Anticommutation bounds for the Γ model on a trivalent cage of 1 triangle, 3 quadrilaterals, 3 pentagons and 1 hexagon

With Pauli matrices X, Y, Z on 12 sites, H is the sum of
−YᵢZⱼ − ZᵢYⱼ on i–j = 1–3, 2–9, 4–5, 6–7, 8–12, 10–11
−XᵢZⱼ − ZᵢXⱼ on i–j = 1–2, 3–4, 5–11, 6–12, 7–8, 9–10
−XᵢYⱼ − YᵢXⱼ on i–j = 1–7, 2–3, 4–10, 5–6, 8–9, 11–12
Bound its lowest eigenvalue E₀.

Bounds, including those on the stars' eigenvalues, are rounded outwards (lower ones down, upper ones up). Percentages come from the printed bounds.

The 36 terms alone give E₀ ≥ −36×1 = −36. If strings P anticommute in pairs, (Σ cP)² = Σ c². Split H into such groups, and add up their minima:
  −Y₁Z₃ − X₃Z₄ − X₂Y₃ ≥ −√3
  −Z₁Y₃ − X₁Z₂ − Y₁X₇ ≥ −√3
  −Y₂Z₉ − X₉Z₁₀ − X₈Y₉ ≥ −√3
  −Z₂Y₉ − Z₁X₂ − Y₂X₃ ≥ −√3
  −Y₄Z₅ − X₅Z₁₁ − Y₅X₆ ≥ −√3
  −Z₄Y₅ − Z₃X₄ − Y₄X₁₀ ≥ −√3
  −Y₆Z₇ − X₇Z₈ − X₁Y₇ ≥ −√3
  −Z₆Y₇ − X₆Z₁₂ − X₅Y₆ ≥ −√3
  −Y₈Z₁₂ − Z₆X₁₂ − X₁₁Y₁₂ ≥ −√3
  −Z₈Y₁₂ − Z₇X₈ − Y₈X₉ ≥ −√3
  −Y₁₀Z₁₁ − Z₅X₁₁ − Y₁₁X₁₂ ≥ −√3
  −Z₁₀Y₁₁ − Z₉X₁₀ − X₄Y₁₀ ≥ −√3
So E₀ ≥ −12×√3 ≥ −20.785.

Or split H into stars, each with half of each of one site's bonds. Their lowest eigenvalues are at least −1.708 for {1…12}, so E₀ ≥ −20.496.

From above, take a stabilizer state with Y₁Z₃ = Z₁Y₃ = Y₂Z₉ = Z₂Y₉ = Y₄Z₅ = Z₄Y₅ = Y₆Z₇ = Z₆Y₇ = Y₈Z₁₂ = Z₈Y₁₂ = Y₁₀Z₁₁ = Z₁₀Y₁₁ = +1. The other 24 terms average 0, as each anticommutes with one of these (X₁Z₂ with Y₁Z₃, Z₁X₂ with Y₁Z₃, X₃Z₄ with Y₁Z₃, Z₃X₄ with Z₁Y₃, X₅Z₁₁ with Y₄Z₅, Z₅X₁₁ with Z₄Y₅, X₆Z₁₂ with Y₆Z₇, Z₆X₁₂ with Y₆Z₇, …). So E₀ ≤ −12×1 = −12.

A Lanczos vector on 4096 states certifies E₀ ≤ −17.63492. Relative to that upper bound, the groups are 18% off, the stars 16% and the stabilizer state 32%. A moment bound minimizes ⟨H⟩ requiring only ⟨O†O⟩ ≥ 0, for O in the span of 1 and:
  the 36 single Paulis (594 moments after symmetry, 0.1 s): E₀ ≥ −34.908, 97.9% off
  the 36 terms, knowing only which anticommute (Lovász): E₀ ≥ −20.785, 18% off
  the terms, with their true products (555 moments, 0.1 s): E₀ ≥ −20.742, 18% off

Uncertified means of each type of term:
term | Lovász | last relaxation | a ground state
YZ | 0.577 | 0.570 | 0.478
ZY | 0.577 | 0.582 | 0.511
XZ | 0.577 | 0.568 | 0.481
ZX | 0.577 | 0.584 | 0.494
XY | 0.577 | 0.583 | 0.495
YX | 0.577 | 0.569 | 0.480